An acceptor in a cubic valence band under uniaxial strain

The Luttinger parameters are γ₁ = 1, γ₂ = 0.1 and γ₃ = 0.3. With spin-3/2 matrices J, in effective atomic units, H = 0.625p² − 0.1Σ_a p_a²J_a² − 0.3Σ_(a<b) p_ap_b(J_aJ_b + J_bJ_a) − 0.25J_z² − 1/r. Enclose E, the lowest level with F_z = L_z + J_z ≡ 1/2 mod 4 and even parity, in the 3D continuum.

Bounds, including intermediate ones, are rounded outwards (lower ones down, upper ones up). Gaps and percentages come from the printed numbers.

The bands' inverse masses are 0.8 and 1.2 along [001], and 0.4 and 1.6 along [111]. At p = 0 the states J_z = 3/2, 1/2, −1/2, −3/2 have energies −0.5625, −0.0625, −0.0625 and −0.5625, so the lowest edge is E₀ = −0.5625. The kinetic energy is ½p·Gp for a 12×12 matrix G, whose symmetric choice has eigenvalues 0.05756 (×4), 1.042 (×4), 1.7 (×2) and 2.1 (×2). The momenta commute, so −0.27iε_abc J_c + 0.27iε_abc J_c³ can be added to G_ab for free, which makes them 0.3920 (×4), 0.4043 (×4), 1.59875 (×2) and 2.80875 (×2).

The kinetic energy is at least 0.1955p², and the sector's lowest Coulomb level has n = 1, so E ≥ −1/(2·0.391·1²) − 0.5625 ≥ −1.8413. From above, the trial function e^(−λr) with nℓ, m, spin = 1s, 0, 1/2 has ⟨H⟩ = 0.5λ² − λ − 0.0625, and λ = 1 gives E ≤ −0.5625.

To prove E ≥ ε, show that H − ε has no negative eigenvalue. For a share t of the kinetic energy, write H − ε = [t(p² + λ²)/2 − 1/r] + W. The bracket is diagonal in the Sturmians, which are Coulomb functions with the common exponent λ and ⟨1/r⟩ = 1. Its entries are tλn − 1, with n = radial nodes + ℓ + 1, so only the first few are negative. W is a sum of squares ‖Xψ‖². Projecting each Xψ on a few Sturmians can only lower it, and leaves a finite matrix (Bazley–Fox).

Take t = 0.39, λ = 1.95 and ε = −1.304, so that W = ½p·(G − 0.39)p + diag(0.0000125, 0.5000125, 0.5000125, 0.0000125). Drop the last term, which is positive. Let c₁ to c₈ be ψ's coefficients on (nℓ, m, spin) = (1s, 0, 1/2), (2s, 0, 1/2), (3s, 0, 1/2), (3d, 2, −3/2), (3d, 1, −1/2), (3d, 0, 1/2), (3d, −1, 3/2), (3d, −2, −3/2). The bracket is nonnegative on all others, and on these it gives
  −0.2395c₁² + 0.521c₂² + 1.2815c₃² + 1.2815c₄² + 1.2815c₅² + 1.2815c₆² + 1.2815c₇² + 1.2815c₈².
Projected on n ≤ 2, the term in p·(G − t)p adds
  0.4461(c₁ − (√3/3)c₃ + (80√3/183)c₄ − (20√6/183)c₆ + (40√3/61)c₇ − (40√3/183)c₈)²
  + 0.9301(c₄ − 0.7285c₅ + 0.3937c₆ − 0.4124c₇ + 0.1375c₈)²
  + 0.1005(c₅ − 2.158c₆ + 0.5800c₇ + 0.9271c₈)²
  + 0.04816(c₆ − 0.07925c₇ − 0.6728c₈)²
  + 0.02507(c₇ − 0.3789c₈)²
  + 0.005378(c₈)².
The sum has the diagonal 0.207, 0.521, 1.43, 2.47, 1.88, 1.97, 2.07, 1.48. Eliminating c₈ down to c₁ gives the pivots 1.48, 2.05, 1.87, 1.73, 2.21, 1.37, 0.521, 0.0071. With no negative pivots, E ≥ −1.304.

Now every square is projected on n ≤ N + 1 and ℓ ≤ max ℓ + 1. The upper bound is Rayleigh–Ritz's on n ≤ N, with its own λ, and both are checked in interval arithmetic.
N | max ℓ | functions | λ | t | lower | upper | gap/binding | seconds, given λ
1 | 0 | 1 | 1.6 | 0.37 | −1.05 | −0.56 | 2.2 | 0.1
2 | 1 | 2 | 1.4 | 0.38 | −0.96 | −0.56 | 1.8 | 0.1
3 | 2 | 8 | 1.4 | 0.33 | −0.90 | −0.766 | 0.59 | 0.1
5 | 4 | 29 | 1.2 | 0.36 | −0.827 | −0.7835 | 0.19 | 0.2
7 | 5 | 59 | 1.2 | 0.33 | −0.808 | −0.7865 | 0.095 | 0.2
10 | 6 | 156 | 1.2 | 0.32 | −0.7957 | −0.7878 | 0.035 | 0.3
14 | 7 | 268 | 1.2 | 0.31 | −0.7913 | −0.78808 | 0.014 | 0.6
20 | 8 | 640 | 3 | 0.05 | −0.78893 | −0.78816 | 0.0034 | 3
The binding energy obeys 0.22566 ≤ E₀ − E ≤ 0.22643, and relative gaps use its lower end. The earlier lower bounds fall short of the best upper one by 467% (G's least eigenvalue) and 229% (the worked projection).

Keeping only the lowest angular momenta, at N = 14 and the same λ, with t searched afresh:
max ℓ | its weight in ψ at N = 20 (uncertified) | lower | upper
0 | 0.7150 | −0.879 | −0.56
2 | 0.2793 | −0.803 | −0.7790
4 | 0.0052 | −0.7916 | −0.7872

The best Ritz function's moments (uncertified), with the first trial's in brackets, are ⟨1/r⟩ ≈ 1.17 (1.00), ⟨r⟩ ≈ 1.47 (1.50), ⟨p²⟩ ≈ 2.15 (1.00), ⟨J_z⟩ ≈ 0.507 (0.500) and ⟨J_z²⟩ ≈ 0.807 (0.250).

Other levels, bounded the same way:
sector | level | lower | upper | level − E ≥ | ≤
F_z ≡ 3/2 mod 4, even | 1 | −1.16660 | −1.16623 | −0.37844 | −0.37730
F_z ≡ 3/2 mod 4, odd | 1 | −0.71779 | −0.71778 | 0.07037 | 0.07115
F_z ≡ 1/2 mod 4, odd | 1 | −0.70051 | −0.70050 | 0.08765 | 0.08843

Varying the coefficient of J_z²:
coefficient of J_z² | E₀ | binding at least | at most
0 | 0 | 0.64095 | 0.64133
−0.125 | −9/32 | 0.42306 | 0.42393
−0.25 | −0.5625 | 0.22566 | 0.22643
−0.5 | −1.125 | 0.06149 | 0.06178
−1 | −2.25 | 0.05865 | 0.05866